An electron in a hard sphere with an electric field

In atomic units and without spin, H = ½p² + 30z in the continuum ball r < 1, with ψ = 0 at its wall. Enclose E, the lowest level with L_z = 0. Levels are counted within that sector.

Bounds are rounded outwards (lower ones and floors down, upper ones up). Gaps come from the printed numbers.

Split off U = 30z, which is at least −30 in the ball. The rest separates, and local energies bound its first levels:
level | orbital | at least | with U = −30
1 | 1s | 4.93 | −25.07
2 | 2p | 10.09 | −19.91
3 | 3d | 16.60 | −13.40
4 | 2s | 19.73 | −10.27
5 | 4f | 24.41 | −5.59
6 | 3p | 29.83 | −0.17
7 | 5g | 33.47 | 3.47
8 | 4d | 41.35 | 11.35

Try f = (1 − r)Y(0, 0), where Y(ℓ, m) are normalized spherical harmonics with Condon–Shortley signs.
  zY(0, 0) = r[(√3/3)Y(1, 0)], and ⟨r⟩ = 1/2.
With ⟨½p²⟩ = 5, E ≤ 5, and the variance is 90.71. Temple's bound E ≥ ⟨H⟩ − variance/(ρ − ⟨H⟩) needs a floor ρ under level 2 but above ⟨H⟩, and −19.91 is too low.

To raise it, replace U by sU − 30(1 − s), so that every level rises with s. A floor ρ for one level then stays valid at larger s. There, each negative root of (H − ρ)v = μ(H − ρ)²v in a basis gives a floor ρ + 1/μ for one of the levels below (Lehmann). With 105 polynomials, and each s chosen beforehand from their Ritz values:
s | floor used | new floors, from level 1 | seconds, given the matrices
0.25 | 11.35 for level 8 | −18.52, −12.48, −5.94, −2.99, 1.91, 7.31, 10.99 | 0.004
0.35 | 10.99 for level 7 | −16.34, −9.63, −3.02, −0.19, 4.90, 10.29 | 0.004
0.5 | 10.29 for level 6 | −13.39, −5.55, 1.22, 3.96, 9.35 | 0.004
0.65 | 9.35 for level 5 | −10.72, −1.75, 5.20, 8.07 | 0.003
0.75 | 8.07 for level 4 | −9.05, 0.64, 7.70 | 0.003
1 | 7.70 for level 3 | −5.19, 6.19 | 0.003
With ρ = 6.19 as the floor for level 2, the single function f gives about 5.000 − 90.71/1.19, so E ≥ −72. Four orthogonal functions, each normalized, do better:
function | row of H | row of H² | coefficient
(1 − r)Y(0, 0) | 5.00, 0, 9.26, 0 | 115.71, 56.69, 145.82, 92.58 | 10
(1 − r)(r − 1/2)Y(0, 0) | 0, 21.00, 6.12, 0 | 56.69, 730.00, 214.33, 97.98 | 1
r(1 − r)Y(1, 0) | 9.26, 6.12, 10.50, 10.00 | 145.82, 214.33, 365.00, 300.00 | −6
r²(1 − r)Y(2, 0) | 0, 0, 10.00, 18.00 | 92.58, 97.98, 300.00, 693.60 | 1
That mixture has ⟨H⟩ ≈ −387.64/138 ≈ −2.81, ⟨H²⟩ ≈ 5645.6/138 ≈ 40.91 and variance 33.0, so −6.5 ≤ E ≤ −2.8.

Lehmann's lower bound is Temple's for the best mixture. Here it and Ritz's upper bound use polynomials in r, x, y and z that vanish at the wall, and Δ ≈ 11.4 is the distance to level 2.
degree | functions | Lehmann from 6.19 | Ritz | gap/Δ | seconds, given the matrices
1 | 1 | −72 | 6 | 6.8 | 0.003
2 | 3 | −7.2 | −2.5 | 0.41 | 0.003
3 | 6 | −5.8 | −4.4 | 0.12 | 0.002
4 | 10 | −5.26 | −5.03 | 0.020 | 0.003
5 | 15 | −5.195 | −5.170 | 0.0022 | 0.003
7 | 28 | −5.18822 | −5.18765 | 5.0e-5 | 0.004
9 | 45 | −5.1877844 | −5.1877761 | 7.3e-7 | 0.004
The first floor, −19.91, is below E itself.

The best function has ⟨z⟩ ≈ −0.510 (f has 0), and its largest weights are 0.4416 on Y(1, 0), 0.3935 on Y(0, 0), 0.1409 on Y(2, 0), 0.0219 on Y(3, 0) and 0.0020 on Y(4, 0) (uncertified).

Scaling the applied field:
factor | steps in s | level 2's floor before | after | lower | upper
0.1 | 1 | 7.09 | 10.09 | 4.7732 | 4.7733
0.3 | 2 | 1.09 | 9.96 | 3.5959 | 3.5960
0.7 | 5 | −10.91 | 8.46 | −0.8673 | −0.8672
1 | 6 | −19.91 | 6.19 | −5.1878 | −5.1877
1.3 | 8 | −28.91 | 3.21 | −9.9884 | −9.9883